Two electrons in a prolate quantum dot

Two electrons in a trap with frequencies 1.2, 1.2 and 1 have the relative Hamiltonian H = p² + ¼[1.44(x² + y²) + z²] + λ/r on ℝ³, in oscillator units, with λ = 6. E₁ ≤ E₂ ≤ … are its triplet levels that are odd in z, with angular momentum 0 about that axis.

Bounds, including ρ, are rounded outwards (lower ones down, upper ones up). Gaps come from the printed numbers.

At λ = 0, the levels (i + ½) + 1.2(j + 1), with i odd and j = 0, 2, …, begin with 2.7 at (1, 0), 4.7 at (3, 0), 5.1 at (1, 2), 6.7 at (5, 0), 7.1 at (3, 2), 7.5 at (1, 4) and 8.7 at (7, 0). The tangent 6/r ≥ 9/2.67 − 3r²/2.67³ takes 0.6304 off each squared trap frequency, leaving modes 0.6079 and 0.8998. So E₁ ≥ 5.182 from 3.3708 + 1.5 × 0.6079 + 1 × 0.8998 and E₂ ≥ 6.398 from 3.3708 + 3.5 × 0.6079 + 1 × 0.8998.

Trial functions are rᵏ Y(l, m = 0) exp(−0.275r²), with θ the angle from the z axis and |l| ≤ k ≤ D. H sends rᵏ to [l(l + 1) − k(k + 1)]rᵏ⁻² + λrᵏ⁻¹ + (1.1k + 1.65)rᵏ + (0.0575 − 0.11 cos²θ)rᵏ⁺², and between l = 1, 3 and 5, cos²θ has diagonal 3/5, 23/45, 59/117 and couplings √(12/175) and √(400/6237).

Levels rise with λ, and if Eₙ₊₁ ≥ ρ, a state with mean η < ρ and variance σ² proves Eₙ ≥ η − σ²/(ρ − η). So start from E₇ ≥ 8.7, and raise λ while the Ritz value of E₆ (D = 28) stays under that.
λ | Ritz values just below η | η − σ²/(ρ − η) | from here on
3 | 5.93, 6.38, 7.79, 8.16 | 8.6285 − (8.5×10⁻²⁶)/(8.7 − 8.6285) | E₆ ≥ 8.628
4.2 | 4.76, 6.38, 6.87, 8.19 | 8.5707 − (5.2×10⁻²⁵)/(8.628 − 8.5707) | E₅ ≥ 8.57
5.3 | 5.23, 6.77, 7.31 | 8.5359 − (1.3×10⁻²⁴)/(8.57 − 8.5359) | E₄ ≥ 8.535

At λ = 6, take ρ = 8.535. On the lowest three Ritz vectors, each negative eigenvalue μ of H − ρ against (H − ρ)² gives one of Lehmann's lower bounds ρ + 1/μ, from E₃ down. E₁'s gap is relative to its Coulomb shift 2.82.
D | functions | E₃ | E₂ | E₁ | σ² for E₁ | gap | time
4 | 6 | [7.46, 7.62] | [6.97, 7.08] | [5.5189, 5.5204] | 0.0041 | 0.053% | 8 ms
6 | 12 | [7.5810, 7.5842] | [7.0185, 7.0220] | [5.519418, 5.519435] | 4.9×10⁻⁵ | 0.00060% | 10 ms
8 | 20 | [7.583645, 7.583677] | [7.020662, 7.020717] | [5.51942581, 5.51942595] | 3.9×10⁻⁷ | 5.0×10⁻⁶% | 10 ms
12 | 42 | [7.583672787, 7.583672789] | [7.020703171, 7.020703176] | [5.519425889, 5.519425890] | 1.3×10⁻¹¹ | 3.5×10⁻⁸% | 20 ms
For E₁ alone, ρ = 6.398 would have served too. E₁'s trial state has weights 0.9771, 0.0227, 0.0002 in l = 1, 3, 5, and under 0.0001 in each other l.